One hole at infinite repulsion on a graph of five sites and five bonds

Four electrons, at most one to a site, move with the hopping T for each spin, whose one-particle matrix is also called T. For this Hamiltonian H, enclose the lowest eigenvalue E₀, and compare it with the fully polarized states, for
  (a) T = −(3c₁†c₂ + 3c₁†c₃ + 3c₂†c₃ + c₃†c₄ + 2c₄†c₅ + h.c.)
  (b) T = −(3c₁†c₂ + c₁†c₃ + c₂†c₃ + c₃†c₄ + c₄†c₅ + h.c.)
  (c) T = −(c₁†c₂ + c₁†c₃ + c₂†c₃ + 2c₃†c₄ + 2c₄†c₅ + h.c.)
  (d) T = −(c₁†c₂ + c₁†c₃ + c₂†c₃ + c₃†c₄ + c₄†c₅ + h.c.)

Bounds are rounded outwards (lower ones down, upper ones up). Percentages come from the rounded numbers as printed.

(a) Split a state by the hole's site. Each hop maps one part unitarily onto another, so by Cauchy–Schwarz the energy is at least that of one particle whose amplitudes are the parts' norms, with every hopping negative (Nagaoka). For a positive vector, the least ratio of image to vector bounds that matrix from below. The negative hoppings map (24, 24, 25, 5, 2) to (−147, −147, −149, −29, −10), so E₀ ≥ −49/8 = −6.125.

Among polarized electrons the hole moves with −T. For the hole's amplitudes x in a polarized state, xᵀ(7/2 − T)x = (1/14)(4x₄ + 7x₅)² + (1/462)(14x₃ + 33x₄)² + (1/14)(7x₁ + 6x₂ + 6x₃)² + (1/182)(13x₂ + 6x₃)² + (263/858)x₃², so no polarized state lies below −7/2.

Pair the electrons instead, in singlets (i,j) = (c†ᵢ↑c†ⱼ↓ + c†ⱼ↑c†ᵢ↓)/√2, and add up one pairing for each site of the hole:
hole | singlets | amplitude a
1 | (2,3)(4,5) | 5
2 | (1,3)(4,5) | 5
3 | (1,2)(4,5) | 5
4 | (1,2)(3,5) | 1
5 | (1,2)(3,4) | 0
A hop moves one end of a singlet, and each loop of 2k sites by which two pairings differ gives their overlap a factor (−½)ᵏ⁻¹. The hops have the overlaps 1 on 1–2, 1–3, 2–3, 3–4, 4–5. So ⟨H⟩ = −2Σ |Tᵢⱼ|·overlap·aᵢaⱼ/Σ aᵢ² = −2(75 + 75 + 75 + 5)/76 = −115/19 ≤ −6.0526, and no ground state is fully polarized.

Hence −6.125 ≤ E₀ ≤ −6.0526, a gap of 1.2% of the trial energy's depth below the spectrum's mean (at 0). Numerically (uncertified) E₀ ≈ −6.0625, so the lower bound has 86% of the slack.

(b) The negative hoppings map (21, 21, 13, 5, 2) to (−76, −76, −47, −15, −5), so E₀ ≥ −76/21 ≥ −3.6191.

For the hole's amplitudes x in a polarized state, xᵀ(3 − T)x = (1/3)(x₄ + 3x₅)² + (1/24)(3x₃ + 8x₄)² + (1/3)(3x₁ + 3x₂ + x₃)² + (55/24)x₃², so no polarized state lies below −3.

Pair the electrons instead:
hole | singlets | amplitude a
1 | (2,3)(4,5) | 5
2 | (1,3)(4,5) | 5
3 | (1,2)(4,5) | 3
4 | (1,2)(3,5) | 1
5 | (1,2)(3,4) | 0
The hops have the overlaps 1 on 1–2, 1–3, 2–3, 3–4, 4–5. So ⟨H⟩ = −2(75 + 15 + 15 + 3)/60 = −18/5 = −3.6, and no ground state is fully polarized.

Hence −3.6191 ≤ E₀ ≤ −3.6, a gap of 0.53% of the trial energy's depth below the spectrum's mean (at 0). Numerically E₀ ≈ −3.6052, so the lower bound has 73% of the slack.

(c) The negative hoppings map (11, 11, 23, 25, 16) to (−34, −34, −72, −78, −50), so E₀ ≥ −72/23 ≥ −3.1305.

For the hole's amplitudes x in a polarized state, xᵀ(3 − T)x = (1/3)(2x₄ + 3x₅)² + (1/15)(6x₃ + 5x₄)² + (1/3)(3x₁ + x₂ + x₃)² + (1/15)(5x₂ + 2x₃)² + x₂², so no polarized state lies below −3.

Pair the electrons instead:
hole | singlets | amplitude a
1 | (2,3)(4,5) | 3
2 | (1,3)(4,5) | 3
3 | (1,2)(4,5) | 6
4 | (1,2)(3,5) | 6
5 | (1,2)(3,4) | 4
The hops have the overlaps 1 on 1–2, 1–3, 2–3, 3–4, 4–5. So ⟨H⟩ = −2(9 + 18 + 18 + 72 + 48)/106 = −165/53 ≤ −3.1132, and no ground state is fully polarized.

Hence −3.1305 ≤ E₀ ≤ −3.1132, a gap of 0.56% of the trial energy's depth below the spectrum's mean (at 0). Numerically E₀ ≈ −3.1199, so the lower bound has 61% of the slack.

(d) The negative hoppings map (18, 18, 22, 13, 6) to (−40, −40, −49, −28, −13), so E₀ ≥ −49/22 ≥ −2.2273.

For the hole's amplitudes x in a polarized state, xᵀ(2 − T)x = (1/2)(x₄ + 2x₅)² + (1/6)(2x₃ + 3x₄)² + (1/2)(2x₁ + x₂ + x₃)² + (1/6)(3x₂ + x₃)² + (2/3)x₃², so no polarized state lies below −2.

Pair the electrons instead:
hole | singlets | amplitude a
1 | (2,3)(4,5) | 4
2 | (1,3)(4,5) | 4
3 | (1,2)(4,5) | 5
4 | (1,2)(3,5) | 3
5 | (1,2)(3,4) | 1
The hops have the overlaps 1 on 1–2, 1–3, 2–3, 3–4, 4–5. So ⟨H⟩ = −2(16 + 20 + 20 + 15 + 3)/67 = −148/67 ≤ −2.2089, and no ground state is fully polarized.

Hence −2.2273 ≤ E₀ ≤ −2.2089, a gap of 0.83% of the trial energy's depth below the spectrum's mean (at 0). Numerically E₀ ≈ −2.2143, so the lower bound has 71% of the slack.